Moment bounds for a linear bridge between two t₂g¹ ions

The cluster has eight orbitals and six electrons, with model parameters in eV:
- ions A and B: orbitals xz, yz and xy at ε = 0.8, with xz raised by 0.3; U = 4, J = 0.6
- ligand L: orbitals x and y at ε = −8; U = 4, J = 0.8
Each atom has Σ εᵢnᵢ + U Σ nᵢ↑nᵢ↓, plus Kanamori's (U − 5J/2)nᵢnⱼ − 2J Sᵢ·Sⱼ + J(c†ᵢ↑c†ᵢ↓cⱼ↓cⱼ↑ + h.c.) for each pair of its orbitals. The hopping −t Σσ (c†ᵢσ cⱼσ + h.c.) has t = 0.4 for A(xz)–L(x), A(yz)–L(y), B(xz)–L(x) and B(yz)–L(y).

E(S) is this finite model's lowest energy with total spin S, measured from −14.4 eV, the rounded minimum without hopping. Do high-degree operators on single atoms or bilinears between atoms give the better lower bound?

Bounds are rounded outwards (lower ones down, upper ones up). Gaps and percentages come from the printed numbers, and those marked ≤ are rounded up.

Writing n(s) for n electrons with spin s, the interacting atoms have these lowest energies at and near their fillings:
- A and B: 0(0) at 0; 1(1/2) at 0.8; 2(0) at 5; 2(1) at 3.8
- L: 2(0) at −12.8; 2(1) at −14.4; 3(1/2) at −16; 4(0) at −16

Without hopping, a lowest state has 1(1/2) on A, 4(0) on L and 1(1/2) on B, at 0.8 − 16 + 0.8. With it, numerical eigenvectors give E(0) ≤ −0.35935, E(1) ≤ −0.35929, E(2) ≤ 2.8536 and E(3) ≤ 7.5732. For certified lower bounds we minimize ⟨H⟩ over symmetric moments that make ⟨X†Y⟩ positive semidefinite for X and Y in one list for the whole cluster, in a state annihilated by Σnᵢ − 6, by the total Sᶻ − S and S⁺, and by operators that lead to an impossible sector. The list always has 1, c, c† and the bilinears within each atom.

One route adds the bilinears between atoms, which gives the D, Q and G conditions. The other makes each interacting atom's density matrix positive, and adds the spin-½ parts of its cubic operators c†cc and quintic ones c†c†ccc, with adjoints, in which just one orbital, a hopping one, appears an odd number of times. For example, with A's orbitals numbered in order, the commutator of c₁↑ with that atom's energy is 1.1c₁↑ + 4n₁↓c₁↑ + 2.2n₂↑c₁↑ + 2.8n₂↓c₁↑ − 0.6S⁻₂c₁↓ + 0.6c†₁↓c₂↓c₂↑ + 2.2n₃↑c₁↑ + 2.8n₃↓c₁↑ − 0.6S⁻₃c₁↓ + 0.6c†₁↓c₃↓c₃↑. Spin dressing adds Sᶻc↑ + S⁻c↓, with an ion's spin and another atom's hopping electron.

constraints | moments for each S | seconds | E(0) ≥ | E(1) ≥ | gap/|E(0)|
atomic density matrices | 106, 213 | 0.3 | −0.3948 | −0.3948 | 9.9%
those + cubic | 254, 509 | 0.7 | −0.3664 | −0.3616 | 2.0%
those + cubic + quintic | 1344, 2689 | 21 | −0.3621 | −0.35990 | 0.77%
DQG | 158, 366 | 0.8 | −0.3627 | −0.3604 | 0.93%
DQG + atomic density matrices | 190, 431 | 0.9 | −0.3620 | −0.3604 | 0.74%
both routes | 1392, 2835 | 21 | −0.3608 | −0.35953 | 0.40%
both + spin dressing | 1573, 3242 | 30 | −0.36012 | −0.35951 | 0.21%

For the singlet, which hopping takes down to −0.359 eV, the two routes do about equally well. These are some uncertified optimal moments for S = 0, each rounded on its own, where a hop is Σσ (c†c + h.c.).

mean of | first row | with cubic | DQG | last row | trial state, symmetrized
electrons in A(xz) | 0.027 | 0.025 | 0.023 | 0.022 | 0.022
electrons in A(yz) | 0.500 | 0.057 | 0.028 | 0.028 | 0.026
electrons in A(xy) | 0.532 | 0.968 | 0.999 | 0.998 | 1.000
electrons in L(x) | 1.946 | 1.954 | 1.954 | 1.956 | 1.956
electrons in L(y) | 1.936 | 1.945 | 1.946 | 1.948 | 1.948
spin squared on A | 0.824 | 0.800 | 0.798 | 0.796 | 0.795
hop A(xz)–L(x) | 0.459 | 0.422 | 0.416 | 0.412 | 0.411
hop A(yz)–L(y) | 0.499 | 0.461 | 0.451 | 0.446 | 0.444
spin product of A and B | −0.780 | −0.762 | −0.761 | −0.760 | −0.759

Scaling every hopping changes the comparison as follows.

S | factor | E(S) ≤ | with cubic | gap | DQG | gap
0 | 0.25 | −0.023606 | −0.023669 | 0.27% | −0.023634 | ≤0.12%
0 | 0.5 | −0.09341 | −0.09412 | 0.76% | −0.09377 | 0.39%
0 | 2 | −1.2796 | −1.3252 | 3.6% | −1.2981 | 1.4%
0 | 4 | −4.0002 | −4.131 | 3.3% | −4.0507 | 1.3%
1 | 0.25 | −0.023606 | −0.023619 | ≤0.06% | −0.023615 | ≤0.04%
1 | 0.5 | −0.093411 | −0.09358 | 0.18% | −0.093511 | 0.11%
1 | 2 | −1.2791 | −1.2986 | 1.5% | −1.2864 | 0.57%
1 | 4 | −3.9978 | −4.0631 | 1.6% | −4.0196 | 0.55%